Ground-state bootstrap of a tetrahedron of quartic oscillators

On the whole of ℝ⁴, with ħ = 1, H = ½(p_x² + p_y² + p_z² + p_w²) + V and
  V = (x² + y² + z² + w²) + 0.1(x⁴ + y⁴ + z⁴ + w⁴) − 0.25(xw + xy + xz + yw + yz + zw).
Bound the ground energy E₀ on both sides.

Bounds, including derived ones, are rounded outwards (lower ones down, upper ones up). Widths and growth factors come from the printed numbers, and keep two significant digits.

Expanded, V = 0.1x⁴ + 0.1y⁴ + 0.1z⁴ + 0.1w⁴ + x² − 0.25xy − 0.25xz − 0.25xw + y² − 0.25yz − 0.25yw + z² − 0.25zw + w². The ground state is invariant under (x, y, z, w) → (−x, −y, −z, −w), (z, w) → (w, z), (y, z) → (z, y) and (x, y) → (y, x). The partial derivatives of V are
  V_x = 0.4x³ + 2x − 0.25y − 0.25z − 0.25w
  V_y = 0.4y³ − 0.25x + 2y − 0.25z − 0.25w
  V_z = 0.4z³ − 0.25x − 0.25y + 2z − 0.25w
  V_w = 0.4w³ − 0.25x − 0.25y − 0.25z + 2w
Stationarity, ⟨[H, O]⟩ = 0, gives
  O = xp_x: ⟨p_x²⟩ = 0.4⟨x⁴⟩ + 2⟨x²⟩ − 0.25⟨xy⟩ − 0.25⟨xz⟩ − 0.25⟨xw⟩
So E₀ = ⟨ε⟩, with ε = 0.3x⁴ + 0.3y⁴ + 0.3z⁴ + 0.3w⁴ + 2x² − 0.5xy − 0.5xz − 0.5xw + 2y² − 0.5yz − 0.5yw + 2z² − 0.5zw + 2w².

Every state has ⟨O†O⟩ ≥ 0, and the ground state also has ⟨O†[H, O]⟩ ≥ 0, as O cannot lower its energy. For O = ∂_x + W, with a polynomial W, these are ⟨P⟩ ≥ 0 and ⟨N⟩ ≥ 0, where
  P = xV_x + W² − W_x, N = ½V_xx − 2WV_x + 0.5|∇W|², and likewise in the other variables.

From above:
  O = ∂_x + 1.6x + 0.01y + 0.01z + 0.01w: N₁ = −1.28x⁴ − 0.008x³y − 0.008x³z − 0.008x³w − 5.8x² + 0.76xy + 0.76xz + 0.76xw + 0.005y² + 0.01yz + 0.01yw + 0.005z² + 0.01zw + 0.005w² + 2.28015
  O = ∂_y + 0.01x + 1.6y + 0.01z + 0.01w: N₂ = −0.008xy³ − 1.28y⁴ − 0.008y³z − 0.008y³w + 0.005x² + 0.76xy + 0.01xz + 0.01xw − 5.8y² + 0.76yz + 0.76yw + 0.005z² + 0.01zw + 0.005w² + 2.28015
  O = ∂_z + 0.01x + 0.01y + 1.6z + 0.01w: N₃ = −0.008xz³ − 0.008yz³ − 1.28z⁴ − 0.008z³w + 0.005x² + 0.01xy + 0.76xz + 0.01xw + 0.005y² + 0.76yz + 0.01yw − 5.8z² + 0.76zw + 0.005w² + 2.28015
  O = ∂_w + 0.01x + 0.01y + 0.01z + 1.6w: N₄ = −0.008xw³ − 0.008yw³ − 0.008zw³ − 1.28w⁴ + 0.005x² + 0.01xy + 0.01xz + 0.76xw + 0.005y² + 0.01yz + 0.76yw + 0.005z² + 0.76zw − 5.8w² + 2.28015
  −ε − 0.33N₁ − 0.33N₂ − 0.33N₃ − 0.33N₄ = 0.1224x⁴ + 0.00264x³y + 0.00264x³z + 0.00264x³w + 0.00264xy³ + 0.00264xz³ + 0.00264xw³ + 0.1224y⁴ + 0.00264y³z + 0.00264y³w + 0.00264yz³ + 0.00264yw³ + 0.1224z⁴ + 0.00264z³w + 0.00264zw³ + 0.1224w⁴ − 0.09095x² − 0.0082xy − 0.0082xz − 0.0082xw − 0.09095y² − 0.0082yz − 0.0082yw − 0.09095z² − 0.0082zw − 0.09095w² − 3.009798
This is −3.096 plus a sum of squares, whose exact Gram matrix has size 11.
Hence E₀ ≤ 3.096.

Give weight 1 to x, y, z and w and weight 2 to each momentum. Both conditions, for all O up to a total weight, and stationarity, for products of two such O, form a semidefinite program in the moments. Its least and greatest ⟨H⟩ bound E₀, and its duals are checked exactly. The width between the bounds is relative to the zero-point energy, E₀ − min V ≈ 2.95.

constraints | free moments | lower | upper | width | seconds
⟨V⟩ with position moments only | 7 | −0.0001 | none | — | 0.04
weight 2, without ⟨O†[H, O]⟩ ≥ 0 | 7 | 2.859 | none | — | 0.05
weight 2 (19 operators) | 7 | 2.859 | 3.06 | 0.068 | 0.09
weight 3 (55 operators) | 18 | 2.949062 | 2.9515 | 8.3×10⁻⁴ | 0.3
weight 4 (140 operators) | 40 | 2.94913585 | 2.9491402 | 1.5×10⁻⁶ | 1
weight 5 (316 operators) | 83 | 2.94913593 | 2.94913594 | 3.4×10⁻⁹ | 10

Trial states give E₀ ≤ 2.964 (Hartree product) and E₀ ≤ 2.94913594 (15 oscillator states a variable). The bootstrap's upper bound passes the first at weight 3.

With constraints left out at weight 3, each bound's distance from the opposite end of the best interval, [2.94913593, 2.94913594], grows by the factor in brackets:

restriction | lower | upper
momenta appear in no product | 2.94850 (×8.6) | 3.044 (×40)
no O above weight 2 mixes variables | 2.94897 (×2.2) | 2.9518 (×1.1)
no O above weight 2 mixes three variables | 2.949062 (×1.0) | 2.9515 (×1.0)
⟨O†[H, O]⟩ ≥ 0 only to weight 2, stationarity kept | 2.859 (×1200) | 3.06 (×47)
⟨O†O⟩ only to weight 2 | 2.859 (×1200) | 3.06 (×47)

The same constraints bound other means. The further columns are uncertified.

mean of | certified at weight 3 | a loose optimum at weight 2, without ⟨O†[H, O]⟩ ≥ 0 | Hartree product state
x² | [0.32812, 0.32901] | 0.3486 | 0.32
xy | [0.02054, 0.02096] | 0.025 | 0 within 10⁻⁴
x⁴ | [0.3162, 0.3231] | 0.1215 | 0.31
p_x² | [0.7688, 0.7701] | 0.73 | 0.77

The loose optimum has ⟨x⁴⟩/⟨x²⟩² = 1.00, as if |x| took a single value, while the true ratio is in [2.921, 3.002]. The covariance of x and y is in [0.02054, 0.02096], so they are correlated. O = x + y + z + w − 0.02x³ − 0.02y³ − 0.02z³ − 0.02w³ has zero mean, ⟨O[H, O]⟩ ≤ 1.9236 and ⟨O²⟩ ≥ 1.4991, so E₁ − E₀ ≤ 1.284 (diagonalization gives 1.277).